Ground-state bootstrap of a double well coupled to two harmonic modes

On the whole of ℝ³, with ħ = 1, H = ½(p_x² + p_y² + p_z²) + V and
  V = 0.5(x² − 1)² + 0.25(y − x)² + 3(z − x/2)².
Bound the ground energy E₀ on both sides.

Bounds, including derived ones, are rounded outwards (lower ones down, upper ones up). Widths and growth factors come from the printed numbers, and keep two significant digits.

Expanded, V = 0.5x⁴ − 0.5xy − 3xz + 0.25y² + 3z² + 0.5. The ground state is invariant under (x, y, z) → (−x, −y, −z). The partial derivatives of V are
  V_x = 2x³ − 0.5y − 3z
  V_y = −0.5x + 0.5y
  V_z = −3x + 6z
Stationarity, ⟨[H, O]⟩ = 0, gives
  O = xp_x: ⟨p_x²⟩ = 2⟨x⁴⟩ − 0.5⟨xy⟩ − 3⟨xz⟩
  O = yp_y: ⟨p_y²⟩ = −0.5⟨xy⟩ + 0.5⟨y²⟩
  O = zp_z: ⟨p_z²⟩ = −3⟨xz⟩ + 6⟨z²⟩
  O = xp_y − yp_x: −2⟨x³y⟩ − 0.5⟨x²⟩ + 0.5⟨xy⟩ + 0.5⟨y²⟩ + 3⟨yz⟩ = 0
  O = xp_z − zp_x: −2⟨x³z⟩ − 3⟨x²⟩ + 6⟨xz⟩ + 0.5⟨yz⟩ + 3⟨z²⟩ = 0
So E₀ = ⟨ε⟩, with ε = 1.5x⁴ − xy − 6xz + 0.5y² + 6z² + 0.5.

Every state has ⟨O†O⟩ ≥ 0, and the ground state also has ⟨O†[H, O]⟩ ≥ 0, as O cannot lower its energy. For O = ∂_x + W, with a polynomial W, these are ⟨P⟩ ≥ 0 and ⟨N⟩ ≥ 0, where
  P = xV_x + W² − W_x, N = ½V_xx − 2WV_x + 0.5|∇W|², and likewise in the other variables.

From below:
  O = ∂_x + 1.1x − 0.3y − 0.9z: P₁ = 2x⁴ + 1.21x² − 1.16xy − 4.98xz + 0.09y² + 0.54yz + 0.81z² − 1.1
  O = ∂_y − 0.3x + 0.6y − 0.1z: P₂ = 0.09x² − 0.86xy + 0.06xz + 0.86y² − 0.12yz + 0.01z² − 0.6
  O = ∂_z − 0.9x − 0.1y + 2.2z: P₃ = 0.81x² + 0.18xy − 6.96xz + 0.01y² − 0.44yz + 10.84z² − 2.2
  ε − 0.5P₁ − 0.5P₂ − 0.5P₃ = 0.5x⁴ − 1.055x² − 0.08xy − 0.06xz + 0.02y² + 0.01yz + 0.17z² + 2.45
This equals 1.79 + Σ vᵀGv, where the positive pivots of G's Gaussian elimination show that it is a sum of squares:
  v = (x², 1), G = [0.5, −0.5695; −0.5695, 0.66], pivots ≈ 0.50, 0.011
  v = (z, y, x), G = [0.17, 0.005, −0.03; 0.005, 0.02, −0.04; −0.03, −0.04, 0.084], pivots ≈ 0.17, 0.020, 0.0016
Hence E₀ ≥ 1.79.

Give weight 1 to x and weight 2 to y, z and each momentum. Both conditions, for all O up to a total weight, and stationarity, for products of two such O, form a semidefinite program in the moments. Its least and greatest ⟨H⟩ bound E₀, and its duals are checked exactly. The width between the bounds is relative to the zero-point energy, E₀ − min V ≈ 2.33.

constraints | free moments | lower | upper | width | seconds
⟨V⟩ with position moments only | 7 | 0 | none | — | 0.02
weight 2, without ⟨O†[H, O]⟩ ≥ 0 | 6 | 1.91 | none | — | 0.02
weight 2 (8 operators) | 6 | 1.91 | 2.48 | 0.24 | 0.05
weight 3 (14 operators) | 15 | 2.309 | 2.45 | 0.061 | 0.08
weight 4 (35 operators) | 31 | 2.32917 | 2.32960 | 1.8×10⁻⁴ | 0.4
weight 5 (56 operators) | 69 | 2.3292923 | 2.3292958 | 1.5×10⁻⁶ | 2
weight 6 (112 operators) | 107 | 2.32929431 | 2.32929432 | 4.3×10⁻⁹ | 16

Trial states give E₀ ≤ 2.61 (Hartree product) and E₀ ≤ 2.32929440 (24 oscillator states a variable). The bootstrap's upper bound passes the first at weight 2.

With constraints left out at weight 4, each bound's distance from the opposite end of the best interval, [2.32929431, 2.32929432], grows by the factor in brackets:

restriction | lower | upper
no O above weight 2 mixes variables | 2.3254 (×31) | 2.400 (×230)
⟨O†O⟩ only without momenta | 1.66 (×5400) | 2.382 (×170)
⟨O†[H, O]⟩ ≥ 0 only to weight 3, stationarity kept | 2.309 (×160) | 2.45 (×390)
no O of weight 4 acts on y | 2.32860 (×5.6) | 2.3334 (×13)
no O of weight 4 acts on z | 2.32842 (×7.0) | 2.3324 (×10)

The same constraints bound other means. The further columns are uncertified.

mean of | certified at weight 4 | a loose optimum at weight 2, without ⟨O†[H, O]⟩ ≥ 0 | Hartree product state
x² | [0.5690, 0.5702] | 1.07 | 0.45
y² | [0.92839, 0.92938] | 1.31 | 0.82
z² | [0.30041, 0.30071] | 0.42 | 0.23
xy | [0.2868, 0.2879] | 0.71 | 0.11
yz | [0.13676, 0.13729] | 0.35 | 0.056
xz | [0.21648, 0.21705] | 0.46 | 0.056
x⁴ | [0.7655, 0.7671] | 1.14 | 0.50
p_x² | [0.73816, 0.73910] | 0.55 | 0.78

O = 0.75x + y + 0.32z − 0.07x³ has zero mean, ⟨O[H, O]⟩ ≤ 0.7598 and ⟨O²⟩ ≥ 1.7638, so E₁ − E₀ ≤ 0.431 (diagonalization gives 0.427). The variance of x is at least 0.569, so the dipole sum rule makes its polarizability at least 4 × 0.569² ≥ 1.295. The harmonic approximation min V + ½Σω, with min V ≈ 0 and ω ≈ 0.66, 1.75, 3.00, gives 2.705, which is provably too high.